Glauber dynamics of the Blume–Capel model on the three-leg tube

Every site of the three-leg tube (each site has 2 leg bonds and 2 rung bonds) has a spin +, 0 or −. A configuration's weight has a factor 2/5 per leg bond that is ++ or −− (its inverse if +−) and 10/9 per rung bond that is ++ or −− (its inverse if +−). At rate 1 each site is redrawn given the rest. Bound the generator's least nonzero decay rate Δ, for all large periodic systems whose length is a multiple of 6 cells.

All bounds and ranges are rounded outwards (lower limits down, upper ones up).

Dobrushin's bound. A one-site difference between two coupled copies heals at rate 1. It spreads to a neighbour no faster than its influence, the total variation by which it changes that neighbour's law. So Δ ≥ 1 − Σ influence. Throughout, outside neighbours are treated as independent, even if shared or adjacent, which only adds cases. A site's law, as one neighbour (the partner) changes, with one row for each value of its odds, up to symmetry:
other neighbours | odds +:0:− without the partner | odds if the partner is +, 0, − | influence (decimals rounded up)
leg bond:
leg 0, rung +− | 1:1:1 | 4:10:25, 1:1:1, 25:10:4 | 7/13
leg 0, rung +0 | 100:90:81 | 16:36:81, 100:90:81, 625:225:81 | 27/49
leg 0, rung ++ | 10000:8100:6561 | 1600:3240:6561, 10000:8100:6561, 62500:20250:6561 | 0.5595
leg +, rung −− | 6561:20250:62500 | 6561:50625:390625, 6561:20250:62500, 6561:8100:10000 | 0.4669
leg +, rung 0− | 81:225:625 | 324:2250:15625, 81:225:625, 81:90:100 | 0.4896
leg +, rung +− | 4:10:25 | 16:100:625, 4:10:25, 1:1:1 | 126/247
leg +, rung +0 | 16:36:81 | 64:360:2025, 16:36:81, 100:90:81 | 0.5280
leg +, rung ++ | 1600:3240:6561 | 256:1296:6561, 1600:3240:6561, 10000:8100:6561 | 0.5427
rung bond:
leg +−, rung 0 | 1:1:1 | 100:90:81, 1:1:1, 81:90:100 | 19/271
leg +−, rung + | 100:90:81 | 10000:8100:6561, 100:90:81, 1:1:1 | 0.0722
leg +0, rung − | 81:225:625 | 4:10:25, 81:225:625, 6561:20250:62500 | 0.0588
leg +0, rung 0 | 4:10:25 | 16:36:81, 4:10:25, 81:225:625 | 58/931
leg +0, rung + | 16:36:81 | 1600:3240:6561, 16:36:81, 4:10:25 | 0.0656
leg ++, rung − | 324:2250:15625 | 16:100:625, 324:2250:15625, 6561:50625:390625 | 0.0289
leg ++, rung 0 | 16:100:625 | 64:360:2025, 16:100:625, 324:2250:15625 | 0.0317
leg ++, rung + | 64:360:2025 | 256:1296:6561, 64:360:2025, 16:100:625 | 0.0348
With the largest influences rounded up, 1 − (2·0.5595 + 2·0.0722) is about −0.26, so it fails.

Pairs. Minus the generator is a sum H of projectors hₓ = 1 − (conditional average over site x), which commute unless adjacent, so H² ≥ H + Σ{h,h′} over bonds. Also {h,h′} ≥ −c(h + h′), with c the two sites' maximal correlation given the rest. The largest distinct values:
bond | their odds without each other | joint weights | c²
leg | 100:90:81, 100:90:81 | [[10000,22500,50625], [22500,20250,18225], [50625,18225,6561]] | 0.288
leg | 100:90:81, 1:1:1 | [[400,1000,2500], [900,900,900], [2025,810,324]] | 0.289
leg | 100:90:81, 81:90:100 | [[1296,3600,10000], [2916,3240,3600], [6561,2916,1296]] | 0.287
leg | 1:1:1, 1:1:1 | [[4,10,25], [10,10,10], [25,10,4]] | 49/169
rung | 100:90:81, 100:90:81 | [[10000,8100,6561], [8100,7290,6561], [6561,6561,6561]] | 0.00486
rung | 100:90:81, 1:1:1 | [[10000,9000,8100], [8100,8100,8100], [6561,7290,8100]] | 0.00489
rung | 100:90:81, 81:90:100 | [[10000,10000,10000], [8100,9000,10000], [6561,8100,10000]] | 0.00486
rung | 1:1:1, 1:1:1 | [[100,90,81], [90,90,90], [81,90,100]] | 361/73441
So c ≤ 7/13 on leg bonds and 19/271 on rung bonds. Then 1 − (2·7/13 + 2·19/271) is about −0.22, so it fails.

Clusters. A semidefinite program shares the products in H² among the connected sets of k sites, so that each set's Σb{h,h′} + Σah is ≥ 0 for every boundary. Then Δ ≥ 1 − Σa, summed over the sets that contain a site.
k | shapes | boundary cases | Δ ≥ (each a constant) | Δ ≥ (each a depends on the neighbours) | unknowns in the latter | seconds
2 | 2 | 240 | fails (≈ −0.22) | fails (≈ −0.054) | 90 | 0.4

Upper bound. Δ ≤ ⟨H²⟩/⟨H⟩ for any test function. Take Σεₓuₓ, with u = 1, 0, −1 on +, 0, − and ε changing sign across leg bonds only. With dₓ = hₓuₓ, the ratio is 1 + 2Σ_bonds Re(ε*ε′)⟨dd′⟩/Σ_sites |ε|²⟨d²⟩. Each average lies between its extremes over all boundary conditions of a surrounding patch:
patch | ⟨d²⟩ | ⟨dd′⟩ leg | ⟨dd′⟩ rung | Δ ≤
8 sites (0.05 s) | 0.263 to 0.48 | 0.103 to 0.193 | −0.0245 to −0.0077 | 0.539
10 sites (0.08 s) | 0.288 to 0.443 | 0.107 to 0.187 | −0.0222 to −0.0087 | 0.478
12 sites (0.3 s) | 0.309 to 0.421 | 0.112 to 0.183 | −0.0197 to −0.0101 | 0.420
Per cell, the last is 1 + (−6·0.112 − 6·0.0101)/(3·0.421). So Δ ≤ 0.420, and none of these lower bounds is positive.